Counting the levels of LiH³⁺ under −0.32 at R = 15

An electron in ℝ³ has H = −½Δ − 3/r_A − 1/r_B in atomic units, with A and B fixed 15 apart. How many states, not counting spin, lie below E = −0.32?

Intervals for energies are rounded outwards (lower ends down, upper ends up). The percentage comes from the printed numbers.

The united atom, of charge 4, has n < 5 there, or 1 + 4 + 9 + 16 = 30 states. The classical phase space holds 28.1. None of this is a proof.

With ξ = (r_A+r_B)/15, η = (r_B−r_A)/15 and axial angular momentum ±m, 2r_Ar_B(H + 0.32) splits into
X = −∂(ξ²−1)∂ + m²/(ξ²−1) + 36(ξ²−1) − 60ξ and Y = −∂(1−η²)∂ + m²/(1−η²) + 36(1−η²) − 30η.
Its positive prefactor keeps the number of negative directions, so each pair of eigenvalues with αᵢ + βⱼ < 0 is one level under −0.32, whose united-atom name has l = j+m and n = i+l+1. On Laguerre and Legendre series X and Y are diagonal plus squares. Dropping all squares gives αᵢ ≥ 12(2i+m+1) − m²/4 − 80 and βⱼ ≥ l(l+1) − 30. Keeping the squares among the first N and L coefficients raises these floors, and setting the other coefficients to zero gives ceilings. That brackets the number of levels at each m:
N | L | m=0 | m=1 | m=2 | m=3 | m≥4 | states | time
0 | 0 | 0–32 | 0–23 | 0–15 | 0–9 | 0–6 | 0–138 | 1 ms
2 | 3 | 4–26 | 4–18 | 1–9 | 0–5 | 0–1 | 14–92 | 10 ms
3 | 5 | 8–20 | 5–11 | 3–4 | 1 | 0 | 26–52 | 10 ms
4 | 7 | 11–15 | 7–8 | 3 | 1 | 0 | 33–39 | 20 ms
5 | 9 | 11–12 | 7 | 3 | 1 | 0 | 33–34 | 20 ms
6 | 12 | 12 | 7 | 3 | 1 | 0 | 34 | 20 ms

Here are the eigenvalues, each certified to a unit in its last place, and the last β with which each α has a negative sum. All of them grow with m, so the first empty m ends the list.
m = 0: α = −52.9, −34.7, −11.8, 14.8, 44.5, …; β = −16.6, 8.5, 29.4, 37.5, 43.9, 52.1, 63.0, …. −52.9 pairs up to 52.1 (1sσ to 6hσ); −34.7 pairs up to 29.4 (2sσ to 4dσ); −11.8 pairs up to 8.5 (3sσ, 4pσ); 14.8 pairs up to −16.6 (4sσ).
m = 1: α = −45.2, −24.3, 0.6, 28.9, …; β = −3.1, 20.1, 38.2, 44.6, 52.5, …. −45.2 pairs up to 44.6 (2pπ to 5gπ); −24.3 pairs up to 20.1 (3pπ, 4dπ); 0.6 pairs up to −3.1 (4pπ).
m = 2: α = −37.1, −13.8, 12.9, …; β = 10.6, 31.8, 46.6, …. −37.1 pairs up to 31.8 (3dδ, 4fδ); −13.8 pairs up to 10.6 (4dδ).
m = 3: α = −28.6, −3.4, …; β = 24.5, 43.5, …. −28.6 pairs up to 24.5 (4fφ).
m = 4: α = −20.0, …; β = 38.6, …. No sum is negative.
That makes exactly 12 + 2×(7 + 3 + 1) = 34 states.

Compared with the united atom, 5gσ, 5gπ and 6hσ have sunk below −0.32. As 34 > 30, merging the nuclei, which does bound the ground state from below, fails for excited ones. The last level in is 5gπ, in [−0.3254, −0.3253], and the first out is 5fσ, in [−0.2970, −0.2969]. Phase space was 17% too low.

At R = 7.5, X's last terms become 9(ξ²−1) − 30ξ, and Y's 9(1−η²) − 15η.
m = 0: α = −30.5, −22.8, −11.2, 3.6, 20.9, …; β = −7.7, 5.6, 14.3, 18.7, 25.8, 35.4, …. −30.5 pairs up to 25.8 (1sσ to 5gσ); −22.8 pairs up to 18.7 (2sσ to 5fσ); −11.2 pairs up to 5.6 (3sσ, 4pσ); 3.6 pairs up to −7.7 (4sσ).
m = 1: α = −28.7, −18.1, −4.7, 11.5, …; β = −0.1, 11.4, 18.8, 25.9, 35.5, …. −28.7 pairs up to 25.9 (2pπ to 5gπ); −18.1 pairs up to 11.4 (3pπ, 4dπ); −4.7 pairs up to −0.1 (4pπ).
m = 2: α = −26.14, −13.49, 1.63, …; β = 7.74, 17.98, 26.19, …. −26.14 pairs up to 17.98 (3dδ, 4fδ); −13.49 pairs up to 7.74 (4dδ).
m = 3: α = −23.2, −8.8, …; β = 16.2, 26.2, …. −23.2 pairs up to 16.2 (4fφ).
m = 4: α = −20.0, …; β = 25.7, …. No sum is negative.
That makes exactly 12 + 2×(7 + 3 + 1) = 34 states. From R = 15, the list gains 5fσ but loses 6hσ.

At R = 30, X's last terms become 144(ξ²−1) − 120ξ, and Y's 144(1−η²) − 60η.
m = 0: α = −100.4, −58.4, −11.9, 38.4, …; β = −34.5, 14.5, 59.5, 80.2, 99.5, 117.3, …. −100.4 pairs up to 99.5 (1sσ to 5gσ); −58.4 pairs up to 14.5 (2sσ, 3pσ); −11.9 pairs up to −34.5 (3sσ).
m = 1: α = −80.54, −36.20, 12.29, …; β = −9.03, 38.07, 80.73, …. −80.54 pairs up to 38.07 (2pπ, 3dπ); −36.20 pairs up to −9.03 (3pπ).
m = 2: α = −60.5, −14.0, …; β = 16.5, 61.6, …. −60.5 pairs up to 16.5 (3dδ).
m = 3: α = −40.3, …; β = 42.2, …. No sum is negative.
That makes exactly 8 + 2×(3 + 1) = 16 states. From R = 15, the list loses 4fφ, 4fδ, 4fπ, 4dδ, 4dπ, 4dσ, 4pπ, 4pσ, 4sσ, 5gπ and 6hσ.